Weighted clusters for the spin-1/2 Heisenberg model on the J₁–J₂–J₃ square lattice, J = (1, 0.4, 1)

Spins 1/2 sit on the infinite J₁–J₂–J₃ square lattice. Its 2D cell has one site (A), and A(1,0) is A shifted by (1,0) cells. Each cell's six bonds form three symmetry classes:
class 1, J₁ = 1: A–A(1,0), A–A(0,1) (first neighbours, making a connected net)
class 2, J₂ = 0.4: A–A(1,1), A–A(1,−1) (second neighbours, making separate nets)
class 3, J₃ = 1: A–A(2,0), A–A(0,2) (third neighbours, making separate nets)
H = Σ J Sᵢ·Sⱼ counts each bond once, with ħ = 1. Bound the ground-state energy per site, e.

Bounds are rounded outwards (lower ones down, upper ones up). Unless stated otherwise, gaps and percentages come from the printed numbers.

Let c₁, c₂, c₃ be the means of ⟨S·S⟩ over each class. Then e = 2c₁ + 0.8 c₂ + 2c₃. Adding angular momenta shows 4c₃ ≥ −3/2 on a four-arm star (A, A(2,0), A(−2,0), A(0,2), A(0,−2)), 2c₁ + c₃ ≥ −3/4 on a triangle (A, A(1,0), A(−1,0)) and 4c₁ + 4c₂ + 2c₃ ≥ −3/2 on a 5-site simplex (A, A(1,0), A(−1,0), A(0,1), A(0,−1)). Multiplying by 0.25, 0.6 and 0.2 and summing gives e ≥ −1.1250.

Any state bounds e from above. These repeat a unit along the given cell vectors, perhaps with commuting or disjoint gates on top, so that interval arithmetic can evaluate them on the infinite lattice.
optimized unit | repeated by | e ≤
seven unentangled spins | (3,−4) (1,1) | −0.5518
seven spins with 42 commuting gates exp(−iθSᶻSᶻ), one a bond, in local axes | (3,−4) (1,1) | −0.6913
one 16-site cluster | (4,0) (0,4) | −0.6416
one 16-site cluster joined by four 4-site gates | (4,0) (0,4) | −0.6843

For Anderson's cluster bound, spread one cell's total couplings, 2 for c₁, 0.8 for c₂ and 2 for c₃, over the matching terms in a cluster, to make an operator W. Averaged over its symmetry copies, ⟨W⟩ = e in the ground state, so e ≥ λ for its lowest eigenvalue λ. The weights can be tuned, and other terms added with weights that cancel over equivalent places, since neither changes that average. These are six of 50 clusters tried with tuned weights, each the best trade-off of bound and simplicity in its size range, except III, picked as a weaker contrast:
I, a triangle with three of its 18 neighbours: A, A(1,0), A(0,−1), A(1,−1), A(1,1), A(−1,−1)
II, a triangle with five of its 18 neighbours: A, A(1,0), A(0,−1), A(1,−1), A(−1,0), A(0,1), A(2,0), A(0,−2)
III, a tetrahedron with four of its 21 neighbours: A, A(2,0), A(1,1), A(1,−1), A(0,1), A(0,−1), A(2,1), A(2,−1)
IV, a tetrahedron with six of its 20 neighbours: A, A(1,0), A(−1,0), A(0,−1), A(0,1), A(0,−2), A(1,−1), A(−1,−1), A(2,0), A(−2,0)
V, A with its twelve neighbours: A, A(1,0), A(−1,0), A(0,1), A(0,−1), A(1,1), A(1,−1), A(−1,1), A(−1,−1), A(2,0), A(−2,0), A(0,2), A(0,−2)
VI, a triangle with twelve of its 20 neighbours: A, A(1,0), A(−1,0), A(0,1), A(0,−1), A(0,2), A(0,−2), A(2,0), A(−2,0), A(1,1), A(1,−1), A(−1,1), A(−1,−1), A(3,0), A(−3,0)

The table has certified lower bounds on e, with the number of free weights in brackets. The gap is from a row's best bound to the best trial state's energy, relative to that energy's magnitude, 0.6913.
cluster | sites | bonds by class | equal weights | tuned weights | added pair terms | added four-site terms | gap | seconds
I | 6 | 6+4+2 | −1.3718 | −1.1032 (4) | none free | −1.1015 (5) | 59% | <0.1
II | 8 | 8+7+4 | −1.3551 | −1.0660 (8) | −1.0657 (10) | −1.0437 (51) | 51% | 0.3
III | 8 | 8+4+6 | −1.2424 | −1.1639 (1) | none free | none free | 68% | 0.3
IV | 10 | 11+10+6 | −1.2469 | −0.9216 (14) | −0.9203 (19) | −0.9023 (176) | 31% | 6
V | 13 | 16+16+10 | −1.0569 | −0.8465 (6) | −0.8403 (8) | −0.8315 (85) | 20% | 18
VI | 15 | 18+16+12 | −1.0255 | −0.8459 (15) | −0.8324 (26) | not run | 20% | 22
On V, tuned weights close 58% of the gap from −1.0569, added pair terms 1.7% and added four-site terms 2.4%. The 6 sites of I beat the 8 of III by 0.0624.

Number the sites of V from 1 to 13. Each row's terms share its weight evenly.
for | terms | equal weight | mean in a ground state of that W | tuned weight
c₁ | 1–2, 1–3, 1–4, 1–5 | 0.5 | −0.015 | 1.233
c₁ | 2–6, 2–7, 3–8, 3–9, 4–6, 4–8, 5–7, 5–9 | 1 | −0.060 | 0.155
c₁ | 2–10, 3–11, 4–12, 5–13 | 0.5 | −0.100 | 0.612
c₂ | 1–6, 1–7, 1–8, 1–9 | 0.2 | 0.001 | 0.441
c₂ | 2–4, 2–5, 3–4, 3–5 | 0.2 | 0.0004 | 0.089
c₂ | 6–10, 6–12, 7–10, 7–13, 8–11, 8–12, 9–11, 9–13 | 0.4 | 0.001 | 0.27
c₃ | 1–10, 1–11, 1–12, 1–13 | 0.8 | −0.360 | 1.908
c₃ | 2–3, 4–5 | 0.4 | −0.681 | 0.047
c₃ | 6–7, 6–8, 7–9, 8–9 | 0.8 | −0.474 | 0.045
Equal weights let c₃ be −0.681 on 2–3 but −0.360 on the equivalent 1–10. Tuning gives these two terms the weights 0.024 and 0.48, and both means become −0.327 in a mixture of the tuned W's lowest states. For total Sᶻ = 1/2, 3/2, 5/2, 7/2, 9/2, W's lowest levels are −0.8468, −0.8468, −0.8468, −0.8372, −0.8124, and no other sector goes below the least of them. With these rounded weights, interval Cholesky factorization proves W ≥ −0.8469, so e ≥ −0.8469. The table's −0.8465 comes from a separate certificate, with the weights tuned to seven decimals.

That optimum still tells apart operators that the lattice makes equivalent. Added terms equalize the sets (a) and (b) in turn.
set | added terms | mean just before its turn | weight
(a) | S·S on 6–9, 7–8 | 0.103 | −0.257
(a) | S·S on 10–12, 10–13, 11–12, 11–13 | 0.186 | 0.257
(b) | S·S on 2–8, 2–9, 3–6, 3–7, 4–7, 4–9, 5–6, 5–8 | 0.047 | −0.284
(b) | S·S on 2–12, 2–13, 3–12, 3–13, 4–10, 4–11, 5–10, 5–11 | 0.086 | 0.284
The nine earlier weights are now 1.27, 0.258, 0.472, 0.389, 0.12, 0.291, 1.921, 0.037, 0.042. With this rounding, W ≥ −0.8405, so e ≥ −0.8405, a gain of 0.0064. With unrounded weights, the two steps bring 27% and 73% of the gain. The table's −0.8403 comes from a separate certificate, with the weights tuned to seven decimals.

The best lower bound is the table's entry for V with added four-site terms, whose certificate isn't printed. So −0.8315 ≤ e ≤ −0.6913, which is 0.1395 to 0.2797 below the unentangled state's −0.5518. Diagonalizing 18 sites with periods (3,3) (3,−3) gives an uncertified −0.6876, which the upper bound rules out for the infinite lattice.
uncertified mean | optimum of cluster V | best trial state | difference × coefficient in e
c₁ | −0.0834 | −0.0687 | 0.0294
c₂ | −0.0002 | 0.0079 | 0.0065
c₃ | −0.3322 | −0.2802 | 0.1040
The last column adds up to 0.1399, which differs from cluster V's gap of 0.1402 owing to rounding.

Retuning cluster V, without added terms, at other values of J₃ gives these bounds, beside its uncertified means:
J₃ | e ≥ | c₁ | c₂ | c₃
0.25 | −0.5119 | −0.29 | 0.07 | 0.03
0.5 | −0.5602 | −0.18 | 0.02 | −0.22
0.75 | −0.6906 | −0.13 | 0.0001 | −0.29
1.25 | −1.0144 | −0.07 | −0.01 | −0.34
1.5 | −1.1886 | −0.06 | −0.01 | −0.35
2 | −1.5474 | −0.04 | −0.01 | −0.36
Used as a trial state at another J₃, the original ground state has energy e + (2c₃)(J₃ − 1), which can't be below that row's bound. Since e ≤ −0.6913, J₃ = 2 gives c₃ ≥ (−1.5474 + 0.6913)/2 ≥ −0.429 and J₃ = 0.5 gives c₃ ≤ (−0.5602 + 0.6913)/(−1) ≤ −0.131.